Building Bazley's bound for ¹Σ⁺, ³Σ⁺ and ³Π in NeBe¹²⁺ at R = 0.3 bohr

Two electrons move in the continuum around fixed nuclei: Ne and Be are a distance R apart, where R = 0.3. In atomic units Ĥ = h₁ + h₂ + 1/r₁₂, with h = −∇²/2 − 10/r_Ne − 4/r_Be. Energies omit the nuclear repulsion, 40/0.3 ≈ 133.333. The point group is C∞v, of whose rotations about the z axis only multiples of 45° are used to sort the states. In each of the sectors ¹Σ⁺ (totally symmetric), ³Σ⁺ and ³Π (transforming like x), the levels are E₀ ≤ E₁ ≤ …, with each multiplet counted once. Which configurations carry the lower bound on E₀?

Bounds are rounded outwards (lower ones down, upper ones up). Gaps and percentages come from the printed numbers.

The states of h below −4.9 are counted by the eigenvalues above 1 of its Birman–Schwinger kernel. Expanding that in 1300 Sturmians, with a bound on the rest, shows that eigenvalue number 31 is at most 0.915, so there are only 30: 10×σ + 6×π + 3×δ + φ. Gaussian orbitals |i⟩ approximate those, and 3×π + 5×σ + δ more, marked °, allow for correlation. Bounds on their residuals prove h ≥ Σ eᵢ|i⟩⟨i| − 4.9(1 − P), where P projects on all 43. These are the main ones used below, with their radius about the centre of charge, their mean inverse distance from each kind of centre (which shows where they sit) and their e:

orbital | √⟨r²⟩ | ⟨1/r_Ne⟩ | ⟨1/r_Be⟩ | e
1σ | 0.185 | 9.90 | 3.60 | −63.727
2σ | 0.357 | 3.62 | 5.35 | −29.048
1π | 0.449 | 2.93 | 2.48 | −21.476
3σ | 0.583 | 2.77 | 1.78 | −19.108
4σ | 0.90 | 1.56 | 1.89 | −11.845
2π | 0.79 | 1.58 | 1.62 | −11.062
3π | 1.0 | 1.39 | 1.25 | −9.986
6σ | 1.2 | 1.32 | 0.99 | −9.168
7σ | 1.7 | 0.87 | 0.99 | −6.483
6π | 1.9 | 0.80 | 0.74 | −5.742
7π° | 1.1 | 2.11 | 1.65 | −1.735
11σ° | 0.94 | 2.81 | 3.72 | −1.533
14σ° | 0.31 | 5.96 | 6.00 | 23.936
9π° | 0.32 | 6.97 | 3.18 | 27.310
15σ° | 0.29 | 15.33 | 3.27 | 44.748

Without repulsion a configuration has its bare energy, the sum of its e. A state with an electron outside P is only known to lie above −63.727 − 4.9 = −68.627, a ceiling on every bound from these orbitals. Bazley's projection restores part of the repulsion: by Cauchy–Schwarz, 1/r₁₂ is at least the operator that is (Q r₁₂ Q)⁻¹ on a set Q of configurations and 0 elsewhere, so that replacement lowers every level. A bound is set either by an eigenvalue of the matrix inside Q or by something left outside. Q starts from the lowest configuration. Each later step adds the lowest one outside if that holds the bound down, and otherwise the one that gains most at that step. The first few give a certificate: with their bare energies D on a diagonal and a rounded matrix M ≥ Q r₁₂ Q, completing squares in D + M⁻¹ − x leaves as many negative ones as there are eigenvalues below x. That is done with the exact M⁻¹ and shown rounded, without terms under 0.0005, and rounding M and x can leave it a little below the table's row for the same configurations. The conclusions use each table's last row, and not these short certificates.

¹Σ⁺ has 15·16/2 (σ⊗σ) + 9·10/2 (π⊗π) + 4·5/2 (δ⊗δ) + 1·2/2 (φ⊗φ) = 176 configurations. From above, 128 correlated Gaussians give −121.3907, which leaves 6.0633 to recover from bare (1σ)².

added to Q | its bare energy | bound set by | E₀ ≥ | recovered
(1σ)² | −63.727 − 63.727 = −127.454 | Q's matrix | −122.901 | 75.1%
1σ 3σ | −63.727 − 19.108 = −82.835 | Q's matrix | −122.780 | 77.1%
1σ 15σ° | −63.727 + 44.748 = −18.979 | Q's matrix | −122.677 | 78.8%
1σ 2σ | −63.727 − 29.048 = −92.775 | Q's matrix | −122.580 | 80.4%
1σ 11σ° | −63.727 − 1.533 = −65.260 | Q's matrix | −122.537 | 81.1%
1σ 6σ | −63.727 − 9.168 = −72.895 | Q's matrix | −122.486 | 81.9%
1σ 4σ | −63.727 − 11.845 = −75.572 | Q's matrix | −122.447 | 82.6%
all 176 |  | Q's matrix | −121.830 | 92.8%

For the first three, with x = −122.716:

rows of M | rows of M⁻¹, to four decimals | diagonal of D + M⁻¹ − x
0.221  −0.056  −0.030 | 4.7501  0.5393  0.6524 | 0.0121
−0.056  0.538  −0.037 | 0.5393  1.9392  0.3531 | 41.8202
−0.030  −0.037  0.249 | 0.6524  0.3531  4.1471 | 107.8841

The quadratic form is about 107.884(v₃ + 0.006v₁ + 0.003v₂)² + 41.819(v₂ + 0.013v₁)² + 0.0013v₁². Outside Q nothing is below 1σ 2σ at −92.775, so E₀ ≥ −122.716, against the table's −122.677.

³Σ⁺ has 15·14/2 (σ⊗σ) + 9·8/2 (π⊗π) + 4·3/2 (δ⊗δ) = 147 configurations. From above, 256 correlated Gaussians give −90.0175, which leaves 2.7575 to recover from bare 1σ 2σ.

added to Q | its bare energy | bound set by | E₀ ≥ | recovered
1σ 2σ | −63.727 − 29.048 = −92.775 | Q's matrix | −90.388 | 86.6%
1σ 4σ | −63.727 − 11.845 = −75.572 | Q's matrix | −90.341 | 88.3%
2σ 3σ | −29.048 − 19.108 = −48.156 | Q's matrix | −90.317 | 89.1%
1σ 11σ° | −63.727 − 1.533 = −65.260 | Q's matrix | −90.294 | 90.0%
1σ 7σ | −63.727 − 6.483 = −70.210 | Q's matrix | −90.266 | 91.0%
1σ 14σ° | −63.727 + 23.936 = −39.791 | Q's matrix | −90.248 | 91.6%
2σ 14σ° | −29.048 + 23.936 = −5.112 | Q's matrix | −90.231 | 92.3%
all 147 |  | Q's matrix | −90.059 | 98.5%

For the first three, with x = −90.325:

rows of M | rows of M⁻¹, to four decimals | diagonal of D + M⁻¹ − x
0.420  −0.087  −0.056 | 2.4552  0.2385  0.1866 | 0.0052
−0.087  0.877  0.024 | 0.2385  1.1645  −0.0207 | 15.9175
−0.056  0.024  0.706 | 0.1866  −0.0207  1.4319 | 43.6009

The quadratic form is about 43.601(v₃ + 0.004v₁)² + 15.917(v₂ + 0.015v₁)² + 0.0009v₁². Outside Q nothing is below 1σ 3σ at −82.835, so E₀ ≥ −90.325, against the table's −90.317.

³Π has 15·9 (σ⊗π) + 9·4 (π⊗δ) + 4·1 (δ⊗φ) = 175 configurations. From above, 256 correlated Gaussians give −82.6619, which leaves 2.5411 to recover from bare 1σ 1π.

added to Q | its bare energy | bound set by | E₀ ≥ | recovered
1σ 1π | −63.727 − 21.476 = −85.203 | Q's matrix | −83.035 | 85.3%
1σ 3π | −63.727 − 9.986 = −73.713 | Q's matrix | −82.967 | 88.0%
1σ 7π° | −63.727 − 1.735 = −65.462 | Q's matrix | −82.937 | 89.2%
1σ 6π | −63.727 − 5.742 = −69.469 | Q's matrix | −82.892 | 90.9%
1σ 9π° | −63.727 + 27.310 = −36.417 | Q's matrix | −82.867 | 91.9%
1π 3σ | −21.476 − 19.108 = −40.584 | Q's matrix | −82.847 | 92.7%
1σ 2π | −63.727 − 11.062 = −74.789 | Q's matrix | −82.837 | 93.1%
all 175 |  | Q's matrix | −82.698 | 98.6%

For the first three, with x = −82.942:

rows of M | rows of M⁻¹, to four decimals | diagonal of D + M⁻¹ − x
0.462  −0.123  −0.058 | 2.2738  0.3146  0.2038 | 0.0128
−0.123  0.987  −0.151 | 0.3146  1.0840  0.2067 | 10.3130
−0.058  −0.151  0.880 | 0.2038  0.2067  1.1853 | 18.6653

The quadratic form is about 18.665(v₃ + 0.011v₁ + 0.011v₂)² + 10.311(v₂ + 0.030v₁)² + 0.0012v₁². Outside Q nothing is below 1σ 2π at −74.789, so E₀ ≥ −82.942, against the table's −82.937.

Taking out of the full Q every configuration with an orbital of one symmetry lowers the bounds by:

orbitals | ¹Σ⁺ | ³Σ⁺ | ³Π
σ | 5.624 (to bare (1σ)²) | 2.716 (to bare 1σ 2σ) | 2.505 (to bare 1σ 1π)
π | 0.197 | 0.030 | 2.505 (to bare 1σ 1π)
δ | 0.004 | under 0.001 | 0.031
φ | under 0.001 | unused | under 0.001

The full bounds took 11 s. In the vector that attains each (uncertified), the slack comes from the projected repulsion and from replacing h by e. Those two parts reach from the unrounded bound up to that vector's own true energy, and so need not add up to the gap to the Gaussians' upper bound. That gap is also given relative to the ionization energy (the ion's ground energy, from a separate trial function, less this level's upper bound: −63.720 + 121.390 = 57.670 for ¹Σ⁺, −63.720 + 90.017 = 26.297 for ³Σ⁺, −63.720 + 82.661 = 18.941 for ³Π).

sector | leading weights | true − projected repulsion | ⟨h₁ + h₂⟩ − bare | gap
¹Σ⁺ | (1σ)² 0.998, 1σ 2σ 0.00059, 1σ 3σ 0.00052 | 5.9681 − 5.5313 = 0.4368 | 0.0184 | 0.4393 (0.76%)
³Σ⁺ | 1σ 2σ 0.998, 1σ 4σ 0.00061, 1σ 3σ 0.00022 | 2.7143 − 2.6834 = 0.0309 | 0.0152 | 0.0415 (0.16%)
³Π | 1σ 1π 0.996, 1σ 3π 0.0021, 1σ 7π° 0.00044 | 2.4827 − 2.4548 = 0.0279 | 0.0113 | 0.0361 (0.19%)